Two unequal rooms joined by three doors

The hard box 0 < x < 20, 0 < y < 10 has a thin hard wall at x = 11, open for 0 < y < 2, 4 < y < 5 and 8 < y < 10. Bound the lowest levels of the continuum −∇².

Bounds, including those on the lowest level's shift, are rounded outwards (lower ones down, upper ones up). Gaps, percentages and the shift come from the printed numbers.

Without the wall, the first levels are π²/80 = 0.1234 and π²/50 = 0.1974. With the doors shut, the first is 221π²/12100 = 0.18026302. At energy E, the mode sin qy with q = mπ/10 has κ = √(q² − E), and with unit value at the wall and zero at both ends, its slope drops there by D = κ(coth 11κ + coth 9κ).

Weinstein's method lowers the levels by relaxing ψ = 0 on the wall to the single condition ∫gψ dy = 0. Take g = 7 on (2, 2.25), 4 on (2.25, 3.75), 11 on (3.75, 4), 12 on (5, 5.25), 5 on (5.25, 7.75) and 6 on (7.75, 8), so that G = ∫g sin qy dy = [7 cos(2q) − 3 cos(9q/4) + 7 cos(15q/4) − 11 cos(4q) + 12 cos(5q) − 7 cos(21q/4) + cos(31q/4) − 6 cos(8q)]/q. At E = 0.178:

m | κ | D | G | G²/D ≤
1 | 0.2816096i | −6.818 | 23.2507 | −79.28
2 | 0.4656 | 0.9314 | −1.815 | 3.54
3 | 0.8428 | 1.686 | −1.198 | 0.86
4 | 1.1837 | 2.367 | 2.416 | 2.47
5 | 1.513 | 3.026 | −7.104 | 16.68
6 | 1.837 | 3.674 | −2.182 | 1.30
7 | 2.1583 | 4.317 | −1.086 | 0.28
8 | 2.4776 | 4.955 | 2.756 | 1.54
9 | 2.796 | 5.592 | 1.768 | 0.56
10 | 3.113 | 6.226 | −4.302 | 2.98

The later terms add at most 16.39, for a total of at most −32.68. A negative total means that the constraint removes the one level below E, so λ₁ ≥ 0.178. From above, let ψ solve −∇²ψ = Eψ in each room. Across the doors it is piecewise linear, with 0 at the ends and 3 at 1, 4 at 1.5, 6 at 4.5, 4 at 8.5 and 3 at 9. Its transform is F = [sin(q) + 10 sin(3q/2) − 8 sin(2q) − 12 sin(4q) + 24 sin(9q/2) − 12 sin(5q) − 8 sin(8q) + 10 sin(17q/2) + sin(9q)]/q². At E = 0.18:

m | κ | D | F | F²D ≤
1 | 0.2851385i | −56.69 | 5.929 | −1992
2 | 0.46345 | 0.9272 | 0.919 | 1
3 | 0.8416 | 1.683 | 4.305 | 32
4 | 1.183 | 2.366 | −1.706 | 7
5 | 1.5124 | 3.025 | 8.557 | 222
6 | 1.8366 | 3.673 | 2.253 | 19
7 | 2.158 | 4.316 | 1.604 | 12
8 | 2.477 | 4.954 | −2.497 | 31
9 | 2.7954 | 5.591 | −0.579 | 2
10 | 3.113 | 6.226 | 2.432 | 37

The later terms add at most 271, for a total of at most −1358. This has the sign of ∫|∇ψ|² − Eψ², so λ₁ ≤ 0.18. With several functions of each kind the sums become matrices, whose negative eigenvalues count the levels. The first row below starts afresh, with a constant g on each piece of wall and a single hat function in each door, and later rows subdivide these, most finely near the wall's tips.

functions g, ψ | λ₁ | λ₂ | λ₃ | λ₄ | λ₁'s gap/shift | time
2, 3 | 0.17857 to 0.17953 | 0.2177 to 0.2193 | 0.4179 to 0.4220 | 0.4723 to 0.4752 | 87% | 0.1 s
12, 9 | 0.17906 to 0.17929 | 0.2184 to 0.2189 | 0.4200 to 0.4210 | 0.4743 to 0.4746 | 21% | 0.2 s
22, 19 | 0.179134 to 0.179191 | 0.2186 to 0.2187 | 0.4203 to 0.4206 | 0.4743 to 0.4745 | 5.2% | 0.3 s
44, 43 | 0.1791590 to 0.1791639 | 0.2186 to 0.2187 | 0.4204 to 0.4205 | 0.4744 to 0.4745 | 0.45% | 0.5 s

The shift of λ₁ from the shut room is 0.001099 to 0.001105, and the table divides by the first. That is 1.9% of what removing the wall would give, with 50% of it open.